A correlation in the Ising antiferromagnet in a field on a two-dimensional net with coordination 4 and 6

The infinite net has sites A and B in each cell (x,y). The bonds are A–A(1,0), A–B, A–B(0,−1), B–B(1,0), B–B(0,1) and their translates, where a bare letter means cell 0. Each site has a spin + or −, and δᵢⱼ is 1 for equal spins and 0 otherwise, while uᵢ is 1 for + and 0 for −. The Boltzmann weight has a factor (2/3)^δᵢⱼ for each bond and (4/3)^uᵢ for each site. Up to a shift of the energy's zero, that is H = −ΣJσᵢσⱼ − hΣσᵢ with βJ = −0.203 and βh = 0.144. Bound ⟨δᵢⱼ⟩ on sites B and B(0,1), averaged over the lattice's symmetries, in any periodic Gibbs state.

Bounds are rounded outwards (lower ones down, upper ones up), and the gaps between them come from the printed numbers.

Averaging over lattice symmetries keeps a state Gibbs. In a Gibbs state any finite set of free sites has Boltzmann probabilities given its boundary (the Dobrushin–Lanford–Ruelle equations), but the boundary's distribution is unknown. So any quantity's average lies between its least and greatest conditional mean, and terms that average to zero by symmetry may be added to it first. The tables give these conditional means, with one boundary state for each distinct row of means, and in each ⟨X⟩ is the wanted average.

Let site 0 = B be free, with the boundary 1 = A, 2 = A(0,1), 3 = B(1,0), 4 = B(−1,0), 5 = B(0,1), 6 = B(0,−1). Take X = (δ₀₅ + δ₀₆)/2, Y = (δ₀₁ + δ₀₂)/2 and V = (δ₁₆ + δ₂₅)/2. By symmetry ⟨Y⟩ = ⟨V⟩.
boundary | odds +:− | X | Y | V | X − (1/6)(Y − V) | X − (1/3)(Y − V)
++++++ | 256:2187 | 0.105 | 0.105 | 1 | 0.254 | 0.403
+++++− | 64:243 | 1/2 | 64/307 | 1/2 | 0.549 | 0.597
++++−− | 16:27 | 27/43 | 16/43 | 0 | 0.566 | 0.504
+++−++ | 64:243 | 64/307 | 64/307 | 1 | 0.340 | 0.472
+++−+− | 16:27 | 1/2 | 16/43 | 1/2 | 0.521 | 0.543
+++−−− | 4:3 | 3/7 | 4/7 | 0 | 0.333 | 0.238
++−−++ | 16:27 | 16/43 | 16/43 | 1 | 0.477 | 0.581
++−−+− | 4:3 | 1/2 | 4/7 | 1/2 | 0.488 | 0.476
++−−−− | 3:1 | 1/4 | 3/4 | 0 | 1/8 | 0
+−++++ | 64:243 | 64/307 | 1/2 | 1/2 | 0.208 | 0.208
+−+++− | 16:27 | 1/2 | 1/2 | 0 | 0.417 | 0.333
+−++−+ | 16:27 | 1/2 | 1/2 | 1 | 0.583 | 2/3
+−++−− | 4:3 | 3/7 | 1/2 | 1/2 | 0.429 | 0.429
+−+−++ | 16:27 | 16/43 | 1/2 | 1/2 | 0.372 | 0.372
+−+−−− | 3:1 | 1/4 | 1/2 | 1/2 | 0.250 | 0.250
+−−−++ | 4:3 | 4/7 | 1/2 | 1/2 | 0.571 | 0.571
+−−−−− | 27:4 | 4/31 | 1/2 | 1/2 | 0.129 | 0.129
−−++++ | 16:27 | 16/43 | 27/43 | 0 | 0.267 | 0.163
−−+++− | 4:3 | 1/2 | 3/7 | 1/2 | 0.512 | 0.524
−−++−− | 3:1 | 1/4 | 1/4 | 1 | 0.375 | 0.500
−−+−++ | 4:3 | 4/7 | 3/7 | 0 | 0.500 | 0.429
−−+−+− | 3:1 | 1/2 | 1/4 | 1/2 | 0.542 | 0.583
−−+−−− | 27:4 | 4/31 | 4/31 | 1 | 0.274 | 0.419
−−−−++ | 3:1 | 3/4 | 1/4 | 0 | 0.708 | 2/3
−−−−+− | 27:4 | 1/2 | 4/31 | 1/2 | 0.562 | 0.624
−−−−−− | 243:16 | 16/259 | 16/259 | 1 | 0.218 | 0.375
X − (1/6)(Y − V) is least at ++−−−−, so ⟨X⟩ ≥ 1/8. X − (1/3)(Y − V) is greatest at +−++−+ and −−−−++, so ⟨X⟩ ≤ 2/3.

Using every such identity gives a linear program for the boundary states' probabilities. Each row below adds one set of free sites, which replaces any that it contains. Gaps are relative to |⟨δᵢⱼ⟩ − 1/2|, the distance from random states, which is 0.083 at the Monte Carlo estimate ⟨δᵢⱼ⟩ ≈ 0.417.
region added | unknowns | ⟨δᵢⱼ⟩ ≥ | ⟨δᵢⱼ⟩ ≤ | gap | time
each single site | 39 | 0.182 | 0.591 | 493% | 0.01 s
A, A(1,0) | 54 | 0.183 | 0.578 | 476% | 0.01 s
B(0,−1), A | 104 | 0.219 | 0.535 | 381% | 0.02 s
B, B(0,1) | 280 | 0.337 | 0.484 | 177% | 0.06 s
A, B, A(0,1) | 284 | 0.346 | 0.471 | 151% | 0.06 s
A, A(1,0), A(2,0) | 344 | 0.348 | 0.470 | 147% | 0.09 s
B(1,−1), A, A(1,0), A(2,0) | 548 | 0.352 | 0.466 | 137% | 0.3 s
B(1,−1), A, A(1,0), B(1,0), A(2,0) | 396 | 0.354 | 0.462 | 130% | 0.2 s
A, B, A(1,0), B(1,0), A(0,1), A(1,1) | 600 | 0.366 | 0.457 | 110% | 0.5 s
A(1,−1), B(1,−1), A, A(1,0), B(1,0), A(2,0), A(1,1) | 1,392 | 0.382 | 0.447 | 78% | 5 s

In row 6, the range is [0.203, 0.774] from one region and its own symmetries alone, [0.227, 0.711] with identities between single sites and [0.341, 0.477] with those between pairs. With the weight (2/3)^(δᵢⱼ) changed to w^(δᵢⱼ), row 6 gives [0.071, 0.649] at w = 1/3, [0.209, 0.510] at w = 1/2, [0.431, 0.472] at w = 4/5 and [0.466, 0.482] at w = 7/8.